Which of these steps are valid? Checking proposed lower bounds for the ⁶S° energy of Ge²⁷⁺

In Ge²⁷⁺, N = 5 electrons move around a fixed nucleus of charge Z = 32. In atomic units their nonrelativistic Hamiltonian is H = Σ h_i + Σ 1/r_ij, with h = −½∇² − Z/r and the second sum over the 10 pairs. We bound E, the lowest energy with total spin S = 5/2, orbital angular momentum L = 0 and odd parity, in the continuum and not just in a basis set. H conserves those and the z components of S and L, so we fix them all. States and levels of H always mean those of this sector. Working is shown rounded, but the final bounds have been verified in interval arithmetic from the exact integrals. Bounds on E are rounded outwards, and other bounds may be too. Some working uses unrounded values, so its last digits may not match, and a number printed as zero may only be small.

Shells and pairs
The levels of h are −Z²/2n², which is −512 for the K shell (1s) and −128 for the L shell (2s and 2p). Call everything orthogonal to them external, or X. There h ≥ −Z²/18 = −56.89. All the spins are parallel, so the K shell holds at most one electron. The lowest occupation of the shells is KL⁴, with a one-electron energy of −Z² = −1024. Its only ⁶S° term comes from the configuration 1s 2s 2p³. Call it Φ. Here are the hydrogenic pair states, with the mean number of pairs that Φ has in each.
pair | number | ⟨r₁₂⟩ | ⟨1/r₁₂⟩
1s2s ³S | 1 | 0.1957 | 6.014
1s2p ³P° | 3 | 0.1682 | 7.223
2s2p ³P° | 3 | 0.2783 | 4.250
2p² ³P | 3 | 0.2256 | 5.250

The upper bound
Summed over the pairs, the repulsion is 6.014 + 3·7.223 + 3·4.250 + 3·5.250 = 56.18, so the hydrogenic state has the energy −967.82. With Z − q in place of Z in its orbitals, it has −(Z² − q²) + 1.756(Z − q). That is least at q = 0.878, and gives E ≤ −968.58. Hydrogenic orbitals with the separate charges 31.9 for 1s, 31.1 for 2s and 30.3 for 2p, made orthogonal in order of n, give E ≤ −969.07.

A valid lower bound to start from
Bazley's inequality says that 1/r₁₂ ≥ Π(Π r₁₂ Π)⁻¹Π for any projector Π on pair states. For each pair we may choose Π according to where the other electrons are, since that commutes with everything that acts on the pair. Take Π to project on the KL or LL pair states, whichever makes the number of K electrons 1, and Π = 0 if neither does. The resulting Hamiltonian conserves the occupation of the shells. With one K electron, each pair within the K and L shells keeps a repulsion of 1/⟨r₁₂⟩. All other pairs keep nothing.

Φ keeps a repulsion of 5.111 + 3·5.946 + 3·3.593 + 3·4.433 = 47.03, which gives an energy of −976.97. Each other occupation that occurs in the sector has a floor under its energy.
occupation | one-electron energy ≥ | lowest term | repulsion kept | floor
KL³X | −952.89 | 1s 2s 2p² ⁵P | 28.62 | −924.27
KL²X² | −881.78 | 1s 2s 2p ⁴P° | 14.65 | −867.13
Of the remaining occupations that symmetry doesn't rule out, KLX³ has the lowest floor, −805.56.
So −976.98 ≤ E ≤ −969.07. Here, as exercises, are some proposals for other steps that a proof might take. We set them knowing the answers, and any of them may be wrong on purpose. An operator inequality has to hold in every state, so one test function can refute it, but only an argument can confirm it.

Proposal 1
For the pair state ψ = 1s2p ³P°, use 1/r₁₂ ≥ w|ψ⟩⟨ψ| with w = ⟨1/r₁₂⟩⟨r₁₂⟩²/⟨r₁₂²⟩.
Check: Here w = 7.223·0.1682²/0.03331 = 6.13. The sharpest test is the function f = r₁₂ψ, for which the left side is ⟨f|1/r₁₂|f⟩ = ⟨r₁₂⟩ = 0.168 and the right side is w⟨r₁₂⟩² = 0.173. So the step is false. The most that ψ can keep this way is 1/0.1682 = 5.95.

Proposal 2
Let the pair state ψ = 2p² ³P keep more, at the price of an attraction in every other pair state: 1/r₁₂ ≥ 4.98|ψ⟩⟨ψ| − κ(1 − |ψ⟩⟨ψ|), with κ = 20.
Check: This gives up 5.250 − 4.98 = 0.270 in ψ. Test it on f = [1 + c(r₁₂ − ⟨r₁₂⟩)]ψ, which keeps the electrons further apart and has ⟨ψ|f⟩ = 1. With u = ⟨r₁₂⟩⟨1/r₁₂⟩ − 1 = 0.184, its repulsion is ⟨1/r₁₂⟩ − 2cu + c²u⟨r₁₂⟩, and its weight outside ψ is c² times the variance of r₁₂, which is 0.00770. At the worst c, 0.942, we find that ψ must give up at least 0.184²/(0.184·0.226 + 20·0.00770) = 0.174. The step passes that test, but a test is no proof. For a sufficient condition, the Schur complement shows that it is enough to give up 1/(1/Δ + κ/σ²), where Δ = ⟨1/r₁₂⟩ − 1/⟨r₁₂⟩ = 0.817 and σ² = 6.57 is the variance of 1/r₁₂. That comes to 0.234, so the step is valid.

Proposal 3
Turn a pair term into a one-electron term. If there are n L electrons, the number of pairs among them is at least 3n − 5.5.
Check: There are n(n − 1)/2 pairs. In Φ that is 6, against 6.5. Completing the square for any real n would need the constant 3.5²/2 = 6.125. But n is a whole number, and 3n − n(n − 1)/2 is then at most 6, which it reaches at n = 3. So the step is false.

Proposal 4
Pay for the singularity with Hardy's inequality. For triplet pairs such as 1s2s ³S, use −½∇₁² − ½∇₂² ≥ 3/r₁₂².
Check: The pair's kinetic energy is that of its centre of mass, which can be as small as we like, plus −∇² in the relative position. A triplet's relative motion has odd angular momentum, at least l = 1. Writing its radial function as y(log r)/√r turns ⟨−∇² − c/r²⟩ into ∫[y′² + ((l + ½)² − c)y²], and y can vary as slowly as we like. So the limit is c = 2.25, and the step is false. That pair state alone wouldn't have told us, as its two sides are 640 and 133.

Proposal 5
Let each K electron screen the others like a point charge of 0.9. That is, for a pair with exactly one electron in the 1s orbital, take the mean of 1/r₁₂ to be at least 0.9 times the other electron's mean of 1/r.
Check: An L electron has ⟨1/r⟩ = Z/4. So the KL pairs of Φ would need a repulsion of at least 28.8, and have 6.014 + 3·7.223 = 27.7. So the step is false, even in Φ. No positive charge would do, since an electron close to the nucleus has any large 1/r, while the potential of the 1s cloud never exceeds 32.

Proposal 6
Sharpen Bazley's inequality for the KL and LL pairs of Φ, by letting a pair that leaves its shells attract with strength κ = 42. Those pairs now lose Δ = 9.16 of their repulsion, and the parts of ψ/r₁₂ that leave their shells have a total squared norm of σ² = 86.0. The Schur complement cuts the loss to 1/(1/Δ + κ/σ²) = 1.67. Since −924.27 − κ is still high enough, E ≥ −969.50.
Check: The inequality for each pair is right. But a state pays κ once for every pair whose removal leaves the same shells as removing one of those pairs from KL⁴. The lowest floor after paying is that of KL³X, which has four such pairs, and falls to −924.27 − 4·42 = −1092.27. So the step is unproved, and that floor is all that it gives.

Proposal 7
Keep part of the repulsion in all the other pair states too. With ψ = 2s2p ³P°, V = 1/r₁₂ and Q = 1 − |ψ⟩⟨ψ|, use V ≥ 3.59|ψ⟩⟨ψ| + 0.2QVQ.
Check: Bazley's loss Δ = 4.250 − 1/0.2783 = 0.657 is a Schur complement: it is what the coupling QVψ costs when all of QVQ is there to resist it. With only 0.8 of QVQ left, the cost is Δ/0.8 = 0.821, and it is reached by f = [1 + c(r₁₂ − ⟨r₁₂⟩)]ψ with c = 1/(0.8⟨r₁₂⟩) = 4.49. So ψ can keep up to 3.429, and the step is false.

Proposal 8
Let μ and σ² be the mean and variance of H in Φ. Some level lies within σ of μ, so E ≥ μ − σ.
Check: Here μ = −967.82 and σ² = 179. The claim is E ≥ −981.19. But the level within σ of μ needn't be the lowest, unless the second level is above μ + σ = −954.45. What we have proved is that H is at least −924.27 on the sector's states orthogonal to Φ, so by the min-max principle its second level is at least that. So the step is valid here. With that floor as β, Temple's inequality E ≥ μ − σ²/(β − μ) gives E ≥ −971.93.